The scattering parameter of the finite-range potential r²(1 − r²)³ in the d wave, bounded by its Born series

In the continuum in three dimensions, H = −∇² + g v(r) (ħ = 1, mass ½), with v(r) = r²(1 − r²)³ for r < 1 and v = 0 beyond. At zero energy and ℓ = 2 the radial function R approaches r² − a/r³. How tightly do N Born terms confine a at g = 10000 and g = −303, and what changes with ℓ = 3?

Bounds are rounded outwards (lower ones down, upper ones up), as is the limit on the eigenvalues x, but coefficients in formulas go to the nearest. Percentages, except shares of μ, come from the printed numbers.

Expand R/r² = Σ(−g)ⁿfₙ from the free solution f₀ = 1. Later orders are bounded and solve −fₙ₊₁″ − 6fₙ₊₁′/r = v fₙ with fₙ₊₁′(1) = −5fₙ₊₁(1). Then a = m₀g − m₁g² + m₂g³ − …, with mₙ = fₙ₊₁(1).

v f₀ = r² − 3r⁴ + 3r⁶ − r⁸
f₁ = 1/200 − r⁴/36 + r⁶/22 − 3r⁸/104 + r¹⁰/150
m₀ = 16/32175 ≈ 0.0004972805
v f₁ = r²/200 − 3r⁴/200 − 23r⁶/1800 + 817r⁸/6600 − 853r¹⁰/3432 + 66241r¹²/257400 − 4347r¹⁴/28600 + 127r¹⁶/2600 − r¹⁸/150
f₂ = 113/6864000 − r⁴/7200 + r⁶/4400 + 23r⁸/187200 − 817r¹⁰/990000 + 853r¹²/700128 − 9463r¹⁴/9781200 + 207r¹⁶/457600 − 127r¹⁸/1076400 + r²⁰/75000
m₁ = 31232/29878509375 ≈ 1.045300×10⁻⁶
m₂ ≈ 2.601809×10⁻⁹, m₃ ≈ 6.739375×10⁻¹², m₄ ≈ 1.765403×10⁻¹⁴, m₅ ≈ 4.640306×10⁻¹⁷, m₆ ≈ 1.220989×10⁻¹⁹

These are moments of a positive measure μ on the eigenvalues x of the Birman–Schwinger kernel K = √v (−∇²)⁻¹ √v, and a = ∫ g dμ/(1 + gx). Here Tr K = 1/200 = 0.005 and Tr K² = 17/2145000 ≈ 7.9254×10⁻⁶, which exceeds each x², so 0 < x < 1/355. For g > −355, Jensen's inequality for dμ shows that (16g/32175)/(1 + 1952g/928625) is below a for repulsion and above it for attraction. For x dμ it gives a ≤ 16g/32175 − (1.04530×10⁻⁶ g²)/(1 + 0.00248906g). For (1 − 355x)dμ, whose mean is (m₁ − 355m₂)/(m₀ − 355m₁) ≈ 0.000964012, it gives a ≥ 0.000191857g/(1 + 0.000964012g) + 0.000305423g/(1 + g/355). With m₀m₂ − m₁² ≈ 2.0118×10⁻¹³, m₀m₃ − m₁m₂ ≈ 6.3169×10⁻¹⁶ and m₁m₃ − m₂² ≈ 2.7525×10⁻¹⁹, the two-point Gauss rule sharpens the first formula to (16g/32175 + 5.16140×10⁻⁷ g²)/(1 + 0.00313996g + 1.36822×10⁻⁶ g²). Decimals are shown rounded, while these formulas, the Born sums and the bounds use unrounded ones. The tables use such rules for N moments, fixing nodes at the ends of the range as needed (Radau, Lobatto), and gaps are relative to a as found by direct integration.

At g = 10000 the series diverges, its radius being below m₀/m₁ ≈ 475.7:
N | Born sum | lower | upper | gap
1 | 4.973 | 0.170 | 4.98 | 1230%
2 | −99.56 | 0.225 | 1.390 | 298%
3 | 2502 | 0.285 | 0.936 | 166%
4 | −64890 | 0.334 | 0.744 | 105%
5 | 1701000 | 0.341 | 0.475 | 34%
6 | −4.470×10⁷ | 0.377 | 0.464 | 22%
7 | 1.176×10⁹ | 0.378 | 0.404 | 6.6%
Direct integration (uncertified) gives 0.391, so the upper bound has 86% of the slack at N = 4. The hard sphere's a ≤ 1 beats the upper bound up to N = 2.

At g = −303 the sector has no bound state, since 303 < 355:
N | Born sum | lower | upper | gap
1 | −0.1507 | −1.029 | −0.150 | 147%
2 | −0.2466 | −0.806 | −0.414 | 66%
3 | −0.3190 | −0.714 | −0.541 | 29%
4 | −0.3758 | −0.670 | −0.5929 | 13%
5 | −0.4209 | −0.618 | −0.59774 | 3.4%
6 | −0.4568 | −0.6009 | −0.598274 | 0.44%
7 | −0.4855 | −0.59843 | −0.5982968 | 0.022%
Direct integration (uncertified) gives −0.5982982, so the four-term sum misses by 37% and the Gauss rule by 0.90%.

With ℓ = 3, R approaches r³ − a/r⁴, R/r³ = Σ(−g)ⁿfₙ, f₀ = 1 and −fₙ₊₁″ − 8fₙ₊₁′/r = v fₙ with fₙ₊₁′(1) = −7fₙ₊₁(1):
v f₀ = r² − 3r⁴ + 3r⁶ − r⁸
f₁ = 1/280 − r⁴/44 + r⁶/26 − r⁸/40 + r¹⁰/170
m₀ = 16/85085 ≈ 0.0001880472
m₁ ≈ 2.069150×10⁻⁷, m₂ ≈ 2.935789×10⁻¹⁰, m₃ ≈ 4.472955×10⁻¹³
Now Tr K = 1/280 ≈ 0.0035714 and Tr K² = 19/6126120 ≈ 3.1015×10⁻⁶, so 0 < x < 1/567. For g > −567, 0.000104675g/(1 + 0.000572004g) + 0.0000833719g/(1 + g/567) ≤ a ≤ 16g/85085 − (2.06915×10⁻⁷ g²)/(1 + 0.00141884g). At g = 10000 that is 0.200 ≤ a ≤ 0.519, around the integrated 0.271, a gap of 118% instead of 166%. The Gauss rule (16g/85085 + 1.47648×10⁻⁷ g²)/(1 + 0.00188550g + 5.13486×10⁻⁷ g²) gives a ≥ 0.233. Numerically, the largest x is 1/631.6 instead of 1/379.9, and its share of μ 59% instead of 74%.